Band bottom of a body-centred tetragonal array of quantum dots with space group I4̄2m

A particle in the infinite continuum has H = −∇²/(4π²) + V. The cell is spanned by perpendicular vectors of lengths 1, 1 and 1.25, with the extra translation (1/2, 1/2, 1/2). With centres in fractional coordinates, V = −12 in a ball of radius 0.11 centred at (0, 0, 0); V = −12 in balls of radius 0.15 centred at (0.2, 0.2, 3/8), (0.2, 0.8, 5/8), (0.3, 0.3, 7/8) and (0.3, 0.7, 1/8); and V = 0 elsewhere. Bound its least energy E₀.

Bounds are rounded outwards (lower ones down, upper ones up), and each term in a sum's upper bound is rounded up. Percentage widths come from the printed numbers.

The balls fill f = 2×(4π/3)×0.11³/1.25 ≈ 0.008920 and 8×(4π/3)×0.15³/1.25 ≈ 0.09048 of the cell. So ⟨V⟩ ≈ −1.193, its variance is σ² ≈ 12.89, and −12 ≤ E₀ ≤ −1.19. Wave vectors are listed in the reciprocal basis, so exp(2πi G·r) is periodic for integers G = (h, j, l) with h + j + l even, and |G|² = h² + j² + 0.64l². The ground state is periodic, and every wave but the constant has kinetic energy t = |G|² ≥ 1.64. Temple's bound fails, since 1.64 − 12 doesn't exceed ⟨V⟩. Capping all those t at 1.64 lowers H to 1.64 + V minus 1.64 times the projector on the constant. So E is a lower bound if 1.64 + V − E is positive, with harmonic mean at least 1.64. At E = −10.55 that mean is 1/(0.00892/0.19 + 0.09048/0.19 + 0.9006/12.19) ≈ 1.675.

The Fourier coefficients are V(G) = Σ V f F S, where F = 3(sin x − x cos x)/x³ at x = 2π|G| × radius, and S is the mean of exp(−2πi G·r) over the centres. Let w sum |V(G)|² over a set of equivalent G, so that by Parseval the w total σ². Off the constant, H ≥ t − 12, so by the Schur complement any E below −10.36 with Σ w/(t − 12 − E) ≤ ⟨V⟩ − E is a lower bound. Try E = −10.38, with F and w calculated from unrounded values:

G | count | t | x | F | S | w | w/(t − 1.62) ≤
(1, 0, 1) | 8 | 1.64 | 0.89, 1.21 | 0.924, 0.862 | 1, −0.219 | 0.08911 | 4.456
(1, 1, 0) | 4 | 2 | 0.98, 1.33 | 0.908, 0.833 | 1, 0.095 | 0.1348 | 0.355
(0, 0, 2) | 2 | 2.56 | 1.11, 1.51 | 0.883, 0.790 | 1, 0 | 0.0179 | 0.020
(2, 0, 0) | 4 | 4 | 1.38, 1.88 | 0.822, 0.687 | 1, −0.809 | 1.063 | 0.447
(1, 1, 2) | 8 | 4.56 | 1.48, 2.01 | 0.798, 0.649 | 1, −0.905i | 3.312 | 1.127
(2, 1, 1) | 16 | 5.64 | 1.64, 2.24 | 0.755, 0.581 | 1, 0.177 + 0.395i | 1.586 | 0.395
(2, 0, 2) | 8 | 6.56 | 1.77, 2.41 | 0.720, 0.526 | 1, 0 | 0.0475 | 0.010
(1, 0, 3) | 8 | 6.76 | 1.80, 2.45 | 0.712, 0.515 | 1, 0.219 | 0.315 | 0.062

The remaining 6.325, or 49% of σ², has t ≥ 8 and adds at most 0.992. The total, 7.864, is under ⟨V⟩ − E ≥ 9.187, so E₀ ≥ −10.38, which beats −10.55.

Now keep all waves below t = Λ, and write [g] for a function's matrix in them. Schur's bound subtracts ([V²] − [V]²)/(Λ − 12 − E) from [V]. Capping the kinetic energy at Λ replaces [V] by [1/(Λ + V − E)]⁻¹ − Λ + E, since a positive g is at least [1/g]⁻¹. Either way, E is a lower bound if t plus that matrix has no eigenvalue below E.

waves | Λ | Ritz (upper) | Schur | capped | width/(⟨V⟩ − E₀) | time
1 | 1.64 | −1.19 | −11.60 | −10.55 | 202% | 4 ms
15 | 4 | −2.04 | −11.47 | −8.73 | 144% | 6 ms
59 | 8 | −3.98 | −9.70 | −7.10 | 67% | 17 ms
161 | 16 | −5.53 | −6.84 | −6.25 | 16% | 91 ms
395 | 29 | −5.79 | −6.09 | −6.03 | 5.2% | 0.7 s
1001 | 52.8 | −5.829 | −5.942 | −5.925 | 2.1% | 12 s

So −5.925 ≤ E₀ ≤ −5.829. The table's percentages take ⟨V⟩ − E₀ as 4.636. From 161 waves on, the width falls about as Λ^−1.7. The Ritz state has kinetic energy 4.1, and 0.014% and 83% of its weight in the two sets of balls, which fill 0.89% and 9.0%.

Second-order perturbation theory has Σw/t ≈ 0.054 + 0.067 + 0.007 + 0.266 + 0.726 + 0.281 + 0.007 + 0.047, plus at most 0.791. Its energy, in [−3.44, −2.64], is provably too high.

At other strengths:

V scaled by | ⟨V⟩ | capped, one wave | E₀ from 395 waves
−1 | 1.19 | 0.14 | [0.455, 0.487]
0.25 | −0.30 | −1.66 | [−0.472, −0.460]
1 | −1.19 | −10.55 | [−6.03, −5.79]
4 | −4.77 | −46.53 | [−40.4, −39.2]